Freezing one spin at a time: a lower bound for a 12-site piece of the triangular lattice in the Hubbard model

The sites, with one orbital each, lie on a triangular grid:

 1   2   3   4   5
   6   7       8   9
        10
      11  12

The 17 nearest-neighbour bonds are 1–2–3–4–5, 6–7, 8–9, 10–11–12, 1–6, 2–6, 2–7, 3–7, 4–8, 5–8, 5–9, 7–10 and 10–12. The Hamiltonian is H = −t Σ hᵢⱼ + Σ εᵢnᵢ + U Σ nᵢ↑nᵢ↓, where hᵢⱼ = Σσ (c†ᵢσ cⱼσ + h.c.) hops along a bond. Here t = 1 and U = 6, so energies are in units of t. The site energy εᵢ is 3 on site 10, and 0 elsewhere.

We bound E₀, the lowest energy of this finite lattice model with six electrons, from below using only 12×12 matrices.

Bounds are rounded outwards (lower ones down, upper ones up), unless marked “about”. Gaps and percentages come from the printed numbers.

The one-electron levels are −3.0689, −2.5684, −1.4753, −0.8676, −0.0513, 0.5491, 1 (twice), 1.3140, 1.4494, 1.9735 and 3.7456, so six free electrons close a shell below a gap of 0.6077. Minimizing the one-body part and the interaction separately gives about −14.23. From above, the best determinant found, with Sᶻ = 1, gives −9.961 and a Lanczos vector of spin 0 over 48,400 determinants gives E₀ ≤ −11.406, a correlation energy of 1.445.

Every multiplet has a state with three electrons of each spin. Write H = H↑ + H↓, where H↑ has the up spins' one-body terms and half of the interaction. The down electrons don't move in H↑ (a Falicov–Kimball model), so its minimum is found by freezing them on three sites, raising those by 3, and filling the lowest three levels. H↓ has the same minimum. There are 220 patterns, in 138 symmetry classes, and all were bounded in interval arithmetic in <0.01 s. These are the lowest eight and the highest two. A bond is cut if just one of its ends holds a frozen electron.

frozen on | equivalent patterns | bonds cut | moving electrons there | energy ≥
{10, 11, 12} | 1 | 1 | 0.005 | −6.4905
{1, 9, 10} | 1 | 7 | 0.12 | −6.4455
{1, 3, 10} | 1 | 8 | 0.13 | −6.4201
{1, 6, 10} | 1 | 6 | 0.12 | −6.3890
{3, 9, 10} | 1 | 8 | 0.13 | −6.3827
{1, 4, 10} | 1 | 8 | 0.13 | −6.3664
{1, 3, 9} | 1 | 7 | 0.14 | −6.3396
{3, 4, 10} | 1 | 7 | 0.13 | −6.3389
{2, 7, 11} | 2 | 8 | 0.24 | −5.3893
{5, 8, 11} | 2 | 6 | 0.27 | −5.3460

With {10, 11, 12} frozen, the filled levels are −3.053, −2.565 and −0.873, and the next is −0.052. No pattern cuts fewer than its one bond. Before rounding, the filled levels add up to the table's first energy, so E₀ ≥ 2×(−6.4905) = −12.9810. That closes 44% of the distance from −14.23 to the upper bound and leaves 109% of the correlation energy.

Nothing yet makes the frozen and the moving electrons share one density, as the two spins do at Sᶻ = 0 in any multiplet. Adding Σ wᵢ(nᵢ↑ − nᵢ↓) to H↑ and subtracting it from H↓ leaves H unchanged, and keeps the halves mirror images. A moving electron now pays wᵢ and a frozen one −wᵢ. The table gives mean densities per spin and site for the pattern above, each rounded on its own, and tuned values of w, with w₁ = 0.

equivalent sites | frozen | moving | trial state | w
1 | 0 | 0.35 | 0.25 | 0
2 | 0 | 0.30 | 0.28 | 0.32
3 | 0 | 0.48 | 0.23 | 0.17
4 | 0 | 0.34 | 0.24 | 0.12
5, 8 | 0 | 0.31 | 0.28 | 0.29
6 | 0 | 0.35 | 0.25 | 0.23
7 | 0 | 0.28 | 0.26 | 0.15
9 | 0 | 0.28 | 0.22 | 0.08
10 | 1 | 0.004 | 0.10 | −0.2
11, 12 | 1 | 0.0003 | 0.31 | 0.15

lowest patterns now | bonds cut | filled levels' sum ≥ | Σw over the pattern | energy ≥
{1, 6, 9} | 5 | −5.7544 | 0.31 | −6.0644
{2, 3, 4} | 6 | −5.4542 | 0.61 | −6.0642
{2, 3, 9} | 7 | −5.4939 | 0.57 | −6.0639
{1, 2, 6} | 3 | −5.5123 | 0.55 | −6.0623
{3, 4, 6} | 7 | −5.5419 | 0.52 | −6.0619
{2, 11, 12} | 6 | −5.4397 | 0.62 | −6.0597

So E₀ ≥ 2×(−6.0644) = −12.1288, and the gap shrinks by 54%, to 50% of the correlation energy. For other U and electron numbers N the same steps give:

U | N | a lowest pattern at w = 0 | bonds cut | E₀ ≥ | with tuned w | E₀ ≤ (determinant)
−4 | 6 | {2, 5, 11} | 9 | −20.085 | −19.627 | −18.202
0.5 | 6 | {1, 3, 10} | 8 | −14.042 | −13.822 | −13.789
2 | 6 | {1, 3, 10} | 8 | −13.591 | −13.002 | −12.518
4 | 6 | {1, 9, 10} | 7 | −13.173 | −12.451 | −11.103
8 | 6 | {10, 11, 12} | 1 | −12.973 | −11.915 | −9.083
16 | 6 | {10, 11, 12} | 1 | −12.954 | −11.560 | −7.684
6 | 2 | {11} | 2 | −6.133 | −5.785 | −5.661
6 | 4 | {11, 12} | 2 | −11.265 | −9.851 | −8.882
6 | 8 | {1, 7, 9, 10} | 9 | −12.712 | −11.584 | −8.976
6 | 10 | {3, 5, 6, 10, 11} | 12 | −10.437 | −9.140 | −6.518
6 | 12 | {2, 3, 5, 6, 8, 10} | 13 | −6.857 | −4.130 | −1.523